Raising a lower bound for paired electrons, a few operators at a time: 4 electrons in 5 orbitals of methylborane

Methylborane (CH₅B, SMILES CB). Bond lengths in Å: C–B 1.57; B–H7 1.17. We keep 4 electrons in 5 localized RHF/6-31G orbitals, and freeze the other 12. Filled in the mean field: 1 = σ(C–B), 2 = σ(B–H7). Empty: 3 = p(B), 4 = σ*(C–B), 5 = σ*(B–H7).

We keep only the states in which every orbital is empty or holds a pair (seniority zero), so that each orbital is a pseudospin. Let b_p remove the pair from orbital p, and n_p = b_p†b_p. Operators on different orbitals commute, b_p b_p = 0 and b_p b_p† = 1 − n_p. Then H = Σ ε_p n_p + Σ_(p<q) [V_pq n_p n_q + K_pq (b_p†b_q + b_q†b_p)], where ε is the energy of a pair, V the repulsion of two pairs and K the exchange integral. It is defined by these rounded values, in millihartree, and any others are zero.
ε1 = −3254, ε2 = −3081, ε3 = −2350, ε4 = −1612, ε5 = −1505
V12 = 1313, V13 = 1583, V14 = 2040, V15 = 1415, V23 = 1564, V24 = 1388, V25 = 2085, V34 = 1600, V35 = 1624, V45 = 1479
K12 = 9, K13 = 24, K14 = 129, K15 = 16, K23 = 34, K24 = 19, K25 = 142, K34 = 32, K35 = 29, K45 = 22

E₀ is the lowest energy of this H for 2 pairs. Leaving out states can only raise the energy, so a lower bound for this H is not one for the whole active space. ⟨H⟩ is linear in the moments, the expectation values of normal-ordered products. As H is real, we can take the state to be real, so that a product and its adjoint have the same moment. Minimizing ⟨H⟩ over all values of the moments that meet a chosen set of necessary conditions is a semidefinite program, and gives a lower bound (the moment or sum-of-squares hierarchy, or bootstrap).

The conditions that we impose are:
- Products of occupations have the moments of some probability distribution over determinants with 2 pairs. Any other moment has the box bounds ±0.5.
- The square O†O has ⟨O†O⟩ ≥ 0 for every real combination O of the operators in a chosen basis, so that their moment matrix ⟨A†B⟩ is positive semidefinite. The basis can hold products of b, b† and n on up to two orbitals. The matrix has a block for each change in the number of pairs: b (with nb), b† (with nb†), b†b (with 1, n and nn), bb and b†b†. A moment enters the program when it first appears in H or in a condition, so a larger basis can bring new unknowns. So we test a candidate on the known part of its matrix, leaving out the operators whose products with it are new moments.

This H is small enough to diagonalize, so we do that first. To make a trial state, we take the main kets of the exact lowest state, and optimize and round their amplitudes. This trial state, which we don't normalize, gives an upper bound. Its kets list the orbitals that hold a pair.
ψ = 200|1 2⟩ − 17|1 5⟩ − 15|2 4⟩ − 6|1 3⟩ − 4|2 3⟩ + |4 5⟩
Its energy is U ≈ −5044.898, and its correlation energy, counted from its first ket, is 23. The orbitals hold 1.99, 1.98, 0.00, 0.01 and 0.01 electrons, each rounded separately. By the gap we mean U minus the lower bound, and by a gain or loss a rise or fall of the lower bound. We also use E₀ to judge our progress and decide when to stop.

We start with these operators in the basis:
Block b†: b1†, b2†, b3†, b4†, b5†
The bound is then −5128.5.

At each step we look for single operators or small groups that would rule out the current minimizer, and shortlist them, mainly by cheap estimates that use ψ. We try each candidate by solving again, and keep the one that raises the bound most per operator. Those that we show or work through are picked afterwards: the winner, and a sample that favours large gains and violations. Choices are made before rounding, and ties or very near ties are broken arbitrarily. Gains, losses and computed bounds follow from the rounded gaps, so a very small gain or loss shows as zero. Moments, matrix entries, weights and other diagnostics are each rounded from unrounded values, so they can disagree in the last digits, or show as zero when small. Numbers are computed in floating point unless they are called proved. Proved bounds are rounded outwards, and the windows between them come from the printed numbers, as do percentages. By the minimizer we mean the optimal moments, taken near their analytic centre if they aren't unique.

Step 1. The gap is 83.6. We try 22 candidates, and show 12.
(a) The minimizer has ⟨b3†b4⟩ = −0.5 (0.00 in ψ; coefficient 64 in ⟨H⟩, counting every term with this moment), ⟨n3⟩ = 0.02, ⟨n4⟩ = 0 and ⟨n3n4⟩ = 0. For O = b4†b3 + n4,
⟨O†O⟩ = [⟨n3⟩ − ⟨n3n4⟩] + ⟨n4⟩ + 2⟨b3†b4⟩ = 0.02 + 0.00 − 1.00 = −0.98, against 0.01 in ψ.
Adding b4†b3 and n4 gains 28.3.
(b) For O = n4b3† + 0.4 b4†,
⟨O†O⟩ = [⟨n4⟩ − ⟨n3n4⟩] + 0.16[1 − ⟨n4⟩] + 0.8⟨b3†b4⟩ = 0.00 + 0.16 − 0.40 = −0.24, against 0.17 in ψ.
Adding n4b3† would bring in the new moments ⟨n4b1†b3⟩, ⟨n4b2†b3⟩ and ⟨n4b3†b5⟩. It gains 26.9.
Gains from other candidates: n3 and b3†b4 → 28.3; b5†b3 and n5 → 23.4; b5†b4 and n5 → 17.3; b3 and b4 → 28.3; b3, b4 and b5 → 69.8; n3b4† and n4b3† → 28.3; n3b5† → 15.4; n3b5† and n5b3† → 23.4; n5b3† → 22.6; n5b4† → 16.8.
We keep n4b3†.

The dual solution is a certificate: it writes ⟨H⟩ as the bound plus nonnegative terms, such as weighted squares. A term's slack is its value in ψ, so the slacks add up to the gap and show where the bound, or ψ, falls short. In a tight certificate, an operator's square can therefore have a large weight only if the operator nearly annihilates ψ. A certificate's split into squares isn't unique, so squares that we quote in different places can come from different splits.

Step 2. The gap is 56.7. We try 22 candidates.
Terms with most slack, taking at most one from each block: 48(0.5 + ⟨b3†b5⟩) has 24; 35(0.5 + ⟨b4†b5⟩) has 18; the square of n4b3† + 0.86 b2† + 0.85 b1† + 0.16 b4† + … with weight 323 has 6.
The off-diagonal moments that lower the minimizer's energy most, relative to ψ, are ⟨b3†b5⟩ = −0.5 (0.00 in ψ; coefficient 58 in ⟨H⟩), ⟨b4†b5⟩ = −0.5 (0.00 in ψ; coefficient 44 in ⟨H⟩), ⟨b2†b5⟩ = −0.116 (−0.084 in ψ; coefficient 284 in ⟨H⟩) and ⟨b1†b4⟩ = −0.104 (−0.074 in ψ; coefficient 258 in ⟨H⟩).
As a check, we then solve for each operator not yet in block b†, with these gains: n1b2† → 0.0; n2b1† → 0.0; n1b3† → 0.7; n3b1† → 0.1; n1b4† → 0.0; n4b1† → 1.1; n1b5† → 0.0; n5b1† → 1.2; n2b3† → 0.0; n3b2† → 0.0; n2b4† → 0.0; n4b2† → 1.0; n2b5† → 0.0; n5b2† → 5.2; n3b4† → 1.4; n3b5† → 16.0; n5b3† → 23.2; n4b5† → 15.4; n5b4† → 17.3.
The best of these is also the best of our candidates. We keep n5b3†.

Step 3. The gap is 33.5. We try 22 candidates, and show 8.
Terms with most slack: 35(0.5 + ⟨b4†b5⟩) has 17; the square of n5b3† + 0.94 b2† + 0.53 b1† + 0.18 b5† + … with weight 359 has 8.
(a) The minimizer has ⟨b4†b5⟩ = −0.5 (0.00 in ψ; coefficient 44 in ⟨H⟩), ⟨n4⟩ = 0.00, ⟨n5⟩ = 0.00 and ⟨n4n5⟩ = 0. For O = b4†b5 + 0.9 n4 + 0.3,
⟨O†O⟩ = [⟨n5⟩ − ⟨n4n5⟩] + 0.81⟨n4⟩ + 0.09 + 2.4⟨b4†b5⟩ + 0.54⟨n4⟩ = 0.00 + 0.00 + 0.09 − 1.20 + 0.00 = −1.11, against 0.10 in ψ.
Adding the constant, n4 and b4†b5 would constrain ⟨b4†b5⟩, whose box-bound term has slack 17.4. They gain 17.4.
(b) For O = n5b4† + 0.4 b5†,
⟨O†O⟩ = [⟨n5⟩ − ⟨n4n5⟩] + 0.16[1 − ⟨n5⟩] + 0.8⟨b4†b5⟩ = 0.00 + 0.16 − 0.40 = −0.24, against 0.17 in ψ.
Adding n5b4† would bring in the new moments ⟨n5b1†b4⟩ and ⟨n5b2†b4⟩, and constrain ⟨b4†b5⟩, whose box-bound term has slack 17.4. It gains 16.8.
Gains from other candidates: the constant, b4†b5 and b5†b4 → 16.4; the constant, b5†b4 and n5 → 17.4; n4 and b4†b5 → 17.4; b4 and b5 → 17.4; n4b5† → 16.7; n4b5† and n5b4† → 17.4.
We keep n5b4†. The new certificate has n5b4† in the square of n5b4† − 0.79 n4b3† + 0.77 n5b3† + 0.05 b5† + …, with weight 325, and its cross terms with n5b4† supply 35 of the coefficient 44 of ⟨b4†b5⟩ in ⟨H⟩.

If a square averages to −v at the minimizer, forcing it up to zero should raise the bound by about kv²/2, where k is its stiffness. A new operator often gains more than that, since it allows other squares too. One extra solve gives the stiffness of every square: 1/k = gᵀ(∇²Φ)⁻¹g, where g is the gradient of that average with respect to the independent moments, and Φ = −μ Σ log det is the interior-point solver's barrier, summed over the blocks and scalar inequalities, at the central path's point with μ = gap/200. These estimates can be a poor guide, so we leave them out at steps where box bounds account for much of the gap, and out of a step's table, or its set of worked examples, if that has an estimate far above the gap.

Step 4. The gap is 16.65. We try 22 candidates, and show 7.
Terms with most slack: the square of b2† + 0.84 n5b3† + 0.55 b1† + 0.46 n5b4† + … with weight 328 has 8.1.
(a) The minimizer has ⟨b3†b4⟩ = −0.049 (0.00 in ψ; coefficient 64 in ⟨H⟩), ⟨b3†b5⟩ = −0.038 (0.00 in ψ; coefficient 58 in ⟨H⟩), ⟨b4†b5⟩ = −0.032 (0.000 in ψ; coefficient 44 in ⟨H⟩), ⟨n3⟩ = 0.03, ⟨n4⟩ = 0.00, ⟨n5⟩ = 0.00, ⟨n3n5⟩ = 0, ⟨n4n5⟩ = 0 and ⟨n5b3†b4⟩ = 0.001. For O = b5†b4 + 0.9 b5†b3 + 0.9 n5,
⟨O†O⟩ = [⟨n4⟩ − ⟨n4n5⟩] + 0.81[⟨n3⟩ − ⟨n3n5⟩] + 0.81⟨n5⟩ + 1.8[⟨b3†b4⟩ − ⟨n5b3†b4⟩] + 1.8⟨b4†b5⟩ + 1.62⟨b3†b5⟩ = 0.000 + 0.024 + 0.000 − 0.090 − 0.058 − 0.062 = −0.186, against 0.019 in ψ.
Adding b5†b3, b5†b4 and n5 would give the enlarged matrix the lowest eigenvalue −0.069, whose eigenvector's square has stiffness 1000, which suggests a gain of 2.4. They gain 2.82.
(b) The minimizer has ⟨b2†b5⟩ = −0.14 (−0.08 in ψ; coefficient 284 in ⟨H⟩), ⟨n5⟩ = 0.002 (0.007 in ψ) and ⟨n2n5⟩ = 0. For O = n5b2† + 0.1 b5†,
⟨O†O⟩ = [⟨n5⟩ − ⟨n2n5⟩] + 0.01[1 − ⟨n5⟩] + 0.2⟨b2†b5⟩ = 0.0020 + 0.0100 − 0.0280 = −0.0160, against 0.0002 in ψ.
Adding n5b2† would bring in the new moments ⟨n5b1†b2⟩ and ⟨n4n5b2†b3⟩, and give eigenvalue −0.028 and stiffness 9400, so we expect 3.7. It gains 3.69.
Gains from other candidates: the constant and b2†b5 → 3.65; b1†b4 and b3†b4 → 0.89; b5†b3 and b5†b4 → 1.24; b2 and b5 → 3.69; n4b5† → 0.59.
We keep n5b2†. To see why n5b2† and b5† go together, note that n5b2†|1 5⟩ = b5†|1 2⟩. These kets have amplitudes −17 and 200 in ψ, so they cancel in n5b2† + 0.085 b5†. Its square averages to 0.000011 in ψ, against 0.0071 for n5b2† alone. The new certificate has n5b2† in the square of n5b2† − 0.42 b2† + 0.06 b5† + 0.03 n5b3† + …, with weight 2390, and its cross terms with n5b2† supply all of the coefficient 284 of ⟨b2†b5⟩ in ⟨H⟩.

Step 5. The gap is 12.96. We try 22 candidates, and show 8.
(a) The minimizer has ⟨b3†b5⟩ = −0.08 (0.00 in ψ; coefficient 58 in ⟨H⟩), ⟨n3⟩ = 0.01, ⟨n5⟩ = 0.01 and ⟨n3n5⟩ = 0. For O = n3b5† + n5b3†,
⟨O†O⟩ = [⟨n3⟩ − ⟨n3n5⟩] + [⟨n5⟩ − ⟨n3n5⟩] + 2⟨b3†b5⟩ = 0.010 + 0.010 − 0.160 = −0.140, against 0.013 in ψ.
Adding n3b5† would bring in the new moments ⟨n3b1†b5⟩, ⟨n3b2†b5⟩ and ⟨n3b4†b5⟩, and give eigenvalue −0.079 and stiffness 1200, so we expect 3.7. It gains 2.19.
(b) The minimizer has ⟨b4†b5⟩ = −0.07 (0.00 in ψ; coefficient 44 in ⟨H⟩), ⟨b3†b4⟩ = −0.05 (0.00 in ψ; coefficient 64 in ⟨H⟩), ⟨n4⟩ = 0.00, ⟨n4n5⟩ = 0 and ⟨n5b3†b4⟩ = 0.00. For O = n5 + 0.9 b5†b3 + 0.9 b5†b4,
⟨O†O⟩ = ⟨n5⟩ + 0.81[⟨n3⟩ − ⟨n3n5⟩] + 0.81[⟨n4⟩ − ⟨n4n5⟩] + 1.8⟨b3†b5⟩ + 1.8⟨b4†b5⟩ + 1.62[⟨b3†b4⟩ − ⟨n5b3†b4⟩] = 0.01 + 0.01 + 0.00 − 0.14 − 0.13 − 0.08 = −0.33, against 0.020 in ψ.
Adding b5†b3, b5†b4 and n5 would give eigenvalue −0.13 and stiffness 1500, so we expect 13, except that a gain can't exceed the gap. They gain 6.68.
(c) The minimizer has ⟨n3n4⟩ = 0 and ⟨n4b3†b5⟩ = −0.01. For O = b4†b5 + 0.9 b4†b3 + 0.9 n4,
⟨O†O⟩ = [⟨n5⟩ − ⟨n4n5⟩] + 0.81[⟨n3⟩ − ⟨n3n4⟩] + 0.81⟨n4⟩ + 1.8[⟨b3†b5⟩ − ⟨n4b3†b5⟩] + 1.8⟨b4†b5⟩ + 1.62⟨b3†b4⟩ = 0.01 + 0.01 + 0.00 − 0.13 − 0.13 − 0.08 = −0.32, against 0.020 in ψ.
Adding b4†b3, n4 and b4†b5 would give eigenvalue −0.12 and stiffness 1600, so we expect 12. They gain 5.52.
Gains from other candidates: n5b2, n5b3 and n5b4 → 4.89; n2b3† → 1.88; n3b2† → 0.88; n4b5† → 1.20; b2b5, b3b5 and b4b5 → 4.89.
We keep b5†b3, b5†b4 and n5.

Step 6. The gap is 6.28. We try 23 candidates, and show 9.
Terms with most slack: the square of b1† + 0.78 n4b3† + 0.4 b2† − 0.33 n5b2† + … with weight 394 has 2.6; the square of b5†b4 + 0.21 b5†b3 + 0.17 n5 with weight 190 has 1.3.
(a) The minimizer has ⟨b3†b5⟩ = −0.0076 (0.003 in ψ; coefficient 58 in ⟨H⟩), ⟨n3n5⟩ = 0.0072 (0.000 in ψ), ⟨n3⟩ = 0.0151, ⟨n5⟩ = 0.0073, ⟨n4n5⟩ = 0 and ⟨n4b3†b5⟩ = 0.0015. For O = n4n5 − 0.7 b5†b3 − 0.6 n5,
⟨O†O⟩ = ⟨n4n5⟩ + 0.49[⟨n3⟩ − ⟨n3n5⟩] + 0.36⟨n5⟩ − 1.4⟨n4b3†b5⟩ − 1.2⟨n4n5⟩ + 0.84⟨b3†b5⟩ = 0.0000 + 0.0039 + 0.0026 − 0.0021 + 0.0000 − 0.0064 = −0.0020, against 0.0053 in ψ.
Adding n4n5 would give eigenvalue −0.0011 and stiffness 800, so we expect less than 0.01. It gains 0.00.
(b) The minimizer has ⟨b1†b4⟩ = −0.114 (−0.07 in ψ; coefficient 258 in ⟨H⟩), ⟨n4⟩ = 0.000 (0.006 in ψ), ⟨n1⟩ = 0.99, ⟨n1n5⟩ = 0.00 and ⟨n5b1†b4⟩ = −0.001. For O = b5†b4 + 0.1 b5†b1,
⟨O†O⟩ = [⟨n4⟩ − ⟨n4n5⟩] + 0.01[⟨n1⟩ − ⟨n1n5⟩] + 0.2[⟨b1†b4⟩ − ⟨n5b1†b4⟩] = 0.0000 + 0.0099 − 0.0226 = −0.0127, against 0.0006 in ψ.
Adding b5†b1 would give eigenvalue −0.013 and stiffness 43000, so we expect 3.6. It gains 5.02.
(c) The minimizer has ⟨n1n4⟩ = 0. For O = n4b1† + 0.1 b4†,
⟨O†O⟩ = [⟨n4⟩ − ⟨n1n4⟩] + 0.01[1 − ⟨n4⟩] + 0.2⟨b1†b4⟩ = 0.0000 + 0.0100 − 0.0228 = −0.0128, against 0.0006 in ψ.
Adding n4b1† would bring in 4 new moments, and give eigenvalue −0.020 and stiffness 18000, so we expect 3.6. It gains 4.76.
Gains from other candidates: b3†b4 → 0.02; b1 and b4 → 4.76; b2, b3 and b4 → 0.12; n5b1† → 0.14; n4b2† → 0.10; b1†b5† and b4†b5† → 0.13.
We keep b5†b1. Note that b5†b4|2 4⟩ = b5†b1|1 2⟩. These kets have amplitudes −15 and 200 in ψ, so they cancel in b5†b4 + 0.075 b5†b1. Its square averages to 0.000005 in ψ, against 0.0055 for b5†b4 alone. The new certificate has b5†b1 in the square of b5†b4 + 0.08 b5†b1 + 0.08 b5†b3 + 0.05 n5, with weight 590, and its cross terms with b5†b1 supply 91 of the coefficient 258 of ⟨b1†b4⟩ in ⟨H⟩.

Step 7. The gap is 1.262. We try 22 candidates, and show 10.
Terms with most slack: the square of b2† − 0.92 n5b2† + 0.2 b1† + 0.05 n4b3† + … with weight 803 has 0.42; the square of b5†b3 + 0.69 b5†b4 + 0.53 n5 + 0.08 b5†b1 with weight 49 has 0.27.
(a) The minimizer has ⟨n5b3†b4⟩ = −0.0043 (0.000 in ψ; coefficient 0 in ⟨H⟩), ⟨n3n4⟩ = 0.0017 (0.0000 in ψ), ⟨n3⟩ = 0.0023 and ⟨n5⟩ = 0.007. For O = b4†b3 + 0.5 n5,
⟨O†O⟩ = [⟨n3⟩ − ⟨n3n4⟩] + 0.25⟨n5⟩ + ⟨n5b3†b4⟩ = 0.00060 + 0.00175 − 0.00430 = −0.00195, against 0.0031 in ψ.
Adding b4†b3 would bring in the new moments ⟨b1†b4†b3b5⟩ and ⟨n3b4†b5⟩, and give eigenvalue −0.0015 and stiffness 260000, so we expect 0.29. It gains 0.108.
(b) The minimizer has ⟨b3†b5⟩ = −0.004 (0.003 in ψ; coefficient 58 in ⟨H⟩). For A = n5, B = b5†b3 and C = b5†b2,
⟨A†A⟩ = ⟨n5⟩ = 0.007
⟨A†B⟩ = ⟨b3†b5⟩ = −0.0035, ⟨B†B⟩ = ⟨n3⟩ − ⟨n3n5⟩ = 0.002
⟨A†C⟩ = ⟨b2†b5⟩ = −0.085, ⟨B†C⟩ = ⟨b2†b3⟩ − ⟨n5b2†b3⟩ = −0.037, ⟨C†C⟩ = ⟨n2⟩ − ⟨n2n5⟩ = 0.99
So O = A + 0.9B + 0.1C has ⟨O†O⟩ = −0.011, against 0.0005 in ψ.
Adding b5†b2 would give eigenvalue −0.0071 and stiffness 54000, so we expect 1.4, except that a gain can't exceed the gap. It gains 0.596.
(c) The minimizer has ⟨b3†b4⟩ = −0.003 (0.001 in ψ; coefficient 64 in ⟨H⟩) and ⟨n5b3†b4⟩ = −0.004 (0.000 in ψ; coefficient 0 in ⟨H⟩). For A = n3b4†, B = n4b3† and C = n5b3†,
⟨A†A⟩ = ⟨n3⟩ − ⟨n3n4⟩ = 0.0005
⟨A†B⟩ = ⟨b3†b4⟩ = −0.0029, ⟨B†B⟩ = ⟨n4⟩ − ⟨n3n4⟩ = 0.004
⟨A†C⟩ = ⟨n5b3†b4⟩ = −0.0043, ⟨B†C⟩ = ⟨n4n5⟩ − ⟨n3n4n5⟩ = 0, ⟨C†C⟩ = ⟨n5⟩ − ⟨n3n5⟩ = 0.007
So O = A + 0.5B + 0.4C has ⟨O†O⟩ = −0.0037, against 0.0053 in ψ.
Adding n3b4† would bring in 4 new moments, and give eigenvalue −0.0038 and stiffness 73000, so we expect 0.53. It gains 0.136.
Gains from other candidates: b3†b4 → 0.045; b4†b3 and n4n5 → 0.242; n4n5 → 0.000; b2, b3 and b5 → 0.300; b2, b3 and n5b4 → 0.242; n5b1† → 0.002; b3b5 and b4b5 → 0.243.
We keep b5†b2. Note that n5|1 5⟩ = b5†b2|1 2⟩. These kets have amplitudes −17 and 200 in ψ, so they cancel in n5 + 0.085 b5†b2. Its square averages to 0.000005 in ψ, against 0.0071 for n5 alone. The new certificate has b5†b2 in the square of n5 + 0.09 b5†b2 + 0.08 b5†b4 + 0.03 b5†b3 + …, with weight 1282, and its cross terms with b5†b2 supply 223 of the coefficient 284 of ⟨b2†b5⟩ in ⟨H⟩.

Step 8. The gap is 0.666. We try 22 candidates.
Off the diagonal, the energy is lowered most by ⟨b2†b4⟩ = −0.010 (0.000 in ψ; coefficient 38 in ⟨H⟩), ⟨b3†b4⟩ = −0.003 (0.001 in ψ; coefficient 64 in ⟨H⟩), ⟨b2†b3⟩ = −0.0327 (−0.0296 in ψ; coefficient 68 in ⟨H⟩) and ⟨b1†b5⟩ = −0.006 (0.000 in ψ; coefficient 32 in ⟨H⟩).
As a check, we then solve for each operator not yet in block b†, with these gains: n1b2† → 0.009; n2b1† → 0.000; n1b3† → 0.002; n3b1† → 0.000; n1b4† → 0.000; n4b1† → 0.000; n1b5† → 0.000; n5b1† → 0.004; n2b3† → 0.006; n3b2† → 0.000; n2b4† → 0.000; n4b2† → 0.043; n2b5† → 0.000; n3b4† → 0.148; n3b5† → 0.000; n4b5† → 0.000.
The best of these is also the best of our candidates. We keep n3b4†.

Step 9. The gap is 0.518. We try 22 candidates, and show 9.
Slack in each block or other part of the certificate, leaving out any that rounds to zero: determinants 0.02, b†b 0.12, b† 0.38.
Terms with most slack: the square of b1† + 0.38 n3b4† + 0.27 b2† + 0.15 n5b3† + … with weight 253 has 0.20; the square of b5†b4 − 0.16 n5 + 0.07 b5†b1 + 0.05 b5†b3 + … with weight 656 has 0.07.
(a) The minimizer has ⟨n5b3†b4⟩ = −0.0021 (0.0000 in ψ; coefficient 0 in ⟨H⟩), ⟨n3n5⟩ = 0.0001 and ⟨n4n5⟩ = 0. For O = b3b5 + b4b5,
⟨O†O⟩ = ⟨n3n5⟩ + ⟨n4n5⟩ + 2⟨n5b3†b4⟩ = 0.0001 + 0.0000 − 0.0042 = −0.0041, against 0.00002 in ψ.
Adding b3b5 and b4b5 would give eigenvalue −0.0020 and stiffness 87000, so we expect 0.17. They gain 0.110.
(b) For O = n5b3 + n5b4,
⟨O†O⟩ = ⟨n3n5⟩ + ⟨n4n5⟩ + 2⟨n5b3†b4⟩ = 0.0001 + 0.0000 − 0.0042 = −0.0041, against 0.00002 in ψ.
Adding n5b3 and n5b4 would give eigenvalue −0.0020 and stiffness 87000, so we expect 0.17. They gain 0.110.
(c) The minimizer has ⟨n3n4⟩ = 0.0009 (0.0000 in ψ). For A = b3†b4 and B = b3†b1,
⟨A†A⟩ = ⟨n4⟩ − ⟨n3n4⟩ = 0.0047
⟨A†B⟩ = ⟨b1†b4⟩ − ⟨n3b1†b4⟩ = −0.0742, ⟨B†B⟩ = ⟨n1⟩ − ⟨n1n3⟩ = 0.99
So O = A + 0.07B has ⟨O†O⟩ = −0.00084, against 0.000026 in ψ.
Adding b3†b1 and b3†b4 would bring in 5 new moments, and give eigenvalue −0.0016 and stiffness 230000, so we expect 0.29. They gain 0.143, though neither helps alone.
Gains from other candidates: b2†b3 → 0.019; b3†b1, b3†b4 and n3n5 → 0.158; b3†b4 → 0.000; n3b1† → 0.015; n3b5† → 0.000; n4b5† → 0.000.
We keep b3†b1 and b3†b4. Note that b3†b4|2 4⟩ = b3†b1|1 2⟩. These kets have amplitudes −15 and 200 in ψ, so they cancel in b3†b4 + 0.075 b3†b1. Its square averages to 0.000002 in ψ, against 0.0056 for b3†b4 alone. The new certificate has b3†b1 in the square of b3†b4 − 0.48 b5†b3 + 0.24 n5 + 0.07 b3†b1, with weight 121.

Step 10. The gap is 0.375. We try 29 candidates, and show 14.
(a) The minimizer has ⟨n3b4†b5⟩ = 0.032 (0.000 in ψ; coefficient 0 in ⟨H⟩), ⟨n4⟩ = 0.006, ⟨n5⟩ = 0.007, ⟨n3n4⟩ = 0, ⟨n3n5⟩ = 0.000 and ⟨b4†b5⟩ = 0.001. For O = b3†b4 + b3†b5,
⟨O†O⟩ = [⟨n4⟩ − ⟨n3n4⟩] + [⟨n5⟩ − ⟨n3n5⟩] + 2[⟨b4†b5⟩ − ⟨n3b4†b5⟩] = 0.006 + 0.007 − 0.062 = −0.049, against 0.013 in ψ.
Adding b3†b5 would bring in the new moment ⟨n3b1†b5⟩, and give eigenvalue −0.025 and stiffness 16, so we expect 0.005. It gains 0.003. The new minimizer satisfies this square mainly by moving ⟨n3b4†b5⟩ from 0.032 to 0.007.
(b) The minimizer has ⟨n5b2†b3⟩ = −0.0007 (0.0000 in ψ; coefficient 0 in ⟨H⟩). For A = n5, B = b2†b3, C = b5†b2 and D = 1,
⟨A†A⟩ = ⟨n5⟩ = 0.00701
⟨A†B⟩ = ⟨n5b2†b3⟩ = −0.00069, ⟨B†B⟩ = ⟨n3⟩ − ⟨n2n3⟩ = 0.00117
⟨A†C⟩ = ⟨b2†b5⟩ = −0.0832, ⟨B†C⟩ = 0, ⟨C†C⟩ = ⟨n2⟩ − ⟨n2n5⟩ = 0.992
⟨A†D⟩ = ⟨n5⟩ = 0.007, ⟨B†D⟩ = ⟨b2†b3⟩ = −0.031, ⟨C†D⟩ = ⟨b2†b5⟩ = −0.08, ⟨D†D⟩ = 1
So O = A + 0.9B + 0.1C + 0.03D has ⟨O†O⟩ = −0.00084, against 0.00018 in ψ.
Adding the constant and b2†b3 would bring in the new moments ⟨b1†b2†b3b5⟩, ⟨n3b2†b5⟩ and ⟨b2†b4†b3b5⟩, and give eigenvalue −0.00058 and stiffness 310000, so we expect 0.052. They gain 0.034, and separately they gain 0.000 and 0.028.
(c) The minimizer has ⟨n3b2†b4⟩ = −0.0027 (0.0000 in ψ; coefficient 0 in ⟨H⟩), ⟨n3⟩ = 0.0014, ⟨n2n3⟩ = 0.0002 and ⟨n3n4⟩ = 0. For O = n3b2† + n3b4†,
⟨O†O⟩ = [⟨n3⟩ − ⟨n2n3⟩] + [⟨n3⟩ − ⟨n3n4⟩] + 2⟨n3b2†b4⟩ = 0.0012 + 0.0014 − 0.0054 = −0.0028, against 0.0022 in ψ.
Adding n3b2† would bring in the new moments ⟨n3b1†b2⟩ and ⟨n3b2†b5⟩, and give eigenvalue −0.0028 and stiffness 1100, so we expect 0.004. It gains 0.056.
Gains from other candidates: b1†b4 → 0.001; b2†b3 → 0.028; n3 → 0.004; b4†b3 → 0.004; n3n5 → 0.015; n5b2 and n5b3 → 0.034; n5b2, n5b3 and n5b4 → 0.061; n1b5† → 0.000; n4b2† → 0.040; n3b5† → 0.004; b2b5, b3b5 and b4b5 → 0.061.
We keep n3b2†. The new certificate has n3b2† in the square of b2† − n5b2† − 0.24 n3b2† − 0.05 n5b3† + …, with weight 1511.

With 13 operators added, the bound is −5045.217 and the gap is 0.319. We stop here, because little is left to gain in this way.

Gains from completing one block: b†b → 0.102; b → 0.102; b† → 0.097; bb → 0.100; b†b† → 0.036.
Putting every allowed operator into the basis would leave a gap of 0.217.

To see which of the first 9 choices still matter, we take each out of the final basis in turn:
operators | gain when added | loss if removed now
n4b3† | 26.9 | 0.000
n5b3† | 23.2 | 0.106
n5b4† | 16.8 | 0.387
n5b2† | 3.69 | 0.294
b5†b3, b5†b4, n5 | 6.68 | 5.48
b5†b1 | 5.02 | 0.352
b5†b2 | 0.596 | 0.483
n3b4† | 0.148 | 0.261
b3†b1, b3†b4 | 0.143 | 0.159

A cheaper search takes the candidate with the highest score per operator at each step, without trying the others. Let −v be the lowest eigenvalue that the candidate's block would have at the minimizer, and s the average in ψ of that eigenvector's square. From the same start, each score picks up to 13 operators, and stops sooner if it finds no candidate that fits. These are its picks, and the gap after each:
By the violation v: n3b4† and n4b3† → 55.3; n4b5† and n5b4† → 37.7; n3b5† and n5b3† → 13.83; n5b2† → 6.15; n4b1† → 1.497; b5†b2, b5†b3 and n5 → 1.159; b5†b4 → 0.880; b5†b1 → 0.516.
By the relative violation v/(v + s): n4b1† → 80.5; n5b2† → 75.0; n3b4† → 48.2; n4b3† → 45.8; n5b4† → 28.97; n4b5† → 26.96; n5b1† → 26.94; n1b3† → 26.94; n1b5† → 26.90; n5b2 and n5b3 → 25.68; n3b4 → 25.68; n3b5 → 25.68.
By their product v²/(v + s): b3, b4 and b5 → 13.83; n5b2† → 6.43; n4b1† → 1.339; b2 → 0.887; b1 → 0.416; n4b1 → 0.381; n5b2 → 0.342; n1b2† and n2b1† → 0.236; n2b4† → 0.222; n2b4 → 0.221.
The search above left 0.319 after 13 operators.

For a proof in whole numbers, we take the conditions that we chose, and leave out operators or split blocks wherever that loses little. We then search for whole numbers near their sum-of-squares certificate for 20⟨H⟩, by lattice reduction and simulated annealing. Each Gram matrix Z below is given by its lower triangle. It is positive semidefinite, since in Gaussian elimination every pivot is positive, and so Σ Z_AB ⟨A†B⟩ ≥ 0.

n5: 25569
b5†b4: 398 8624
b3†b4: 560 0 5898
b5†b3: 535 596 −1198 2969
b5†b2: 2164 127 0 142 187
b5†b1: 206 656 0 98 26 52
b3†b1: 42 0 441 −90 0 0 33
Pivots: 25569, 8618, 5886, 2669, 0.03, 0.01, 0.02

n5b2†: 37928
b2†: −29549 29279
b1†: 26 154 20006
n3b2†: 6994 −7137 0 2179
b4†: −240 253 1483 −58 112
n5b3†: 1905 −1392 56 330 −7 103
b5†: 744 −68 114 0 8 45 57
n5b4†: 613 −246 656 50 47 37 34 43
n3b4†: −50 20 441 38 33 0 0 13 28
b3†: −701 691 382 −153 34 −32 0 6 10 24
Pivots: 37928, 6258, 20001, 434, 0.07, 5.2, 0.06, 1.6, 12, 0.02

Subtract the averages of all these from 20⟨H⟩. For example, these coefficients of 20⟨H⟩ split as follows:
⟨b1†b3⟩: 960 = 196 (b†b) + 764 (b†)
⟨b1†b4⟩: 5160 = 2194 (b†b) + 2966 (b†)
⟨b2†b3⟩: 1360 = 284 (b†b) + 1076 (b†)
⟨b2†b5⟩: 5680 = 4328 (b†b) + 1352 (b†)
⟨b3†b5⟩: 1160 = 1070 (b†b) + 90 (b†)
The part of the remainder that has only occupations is −49478 − 45159⟨n1⟩ − 32528⟨n2⟩ − 37944⟨n3⟩ − 46650⟨n4⟩ − 34618⟨n5⟩ + 26260⟨n1n2⟩ + 31693⟨n1n3⟩ + 40800⟨n1n4⟩ + 28352⟨n1n5⟩ + 19185⟨n2n3⟩ + 27760⟨n2n4⟩ + 20717⟨n2n5⟩ + 37992⟨n3n4⟩ + 21474⟨n3n5⟩ + 38341⟨n4n5⟩ + 13988⟨n2n3n5⟩ + 26⟨n3n4n5⟩.
Its lowest values on determinants are −100905 on n1n2, −100903 on n1n5, −100896 on n2n4, −100888 on n1n3, −100765 on n2n3 and −100566 on n3n5.
Every other moment cancels.
So E₀ ≥ −100905/20. The computed bound was −5045.217, so this shorter proof gives up 0.033.

With the trial state, we have proved −5045.250 ≤ E₀ ≤ −5044.897, a window of 0.353, or 1.5% of ψ's correlation energy. Our earlier diagonalization gave E₀ ≈ −5045.115, so the lower bound is off by 0.135 and the upper by 0.218.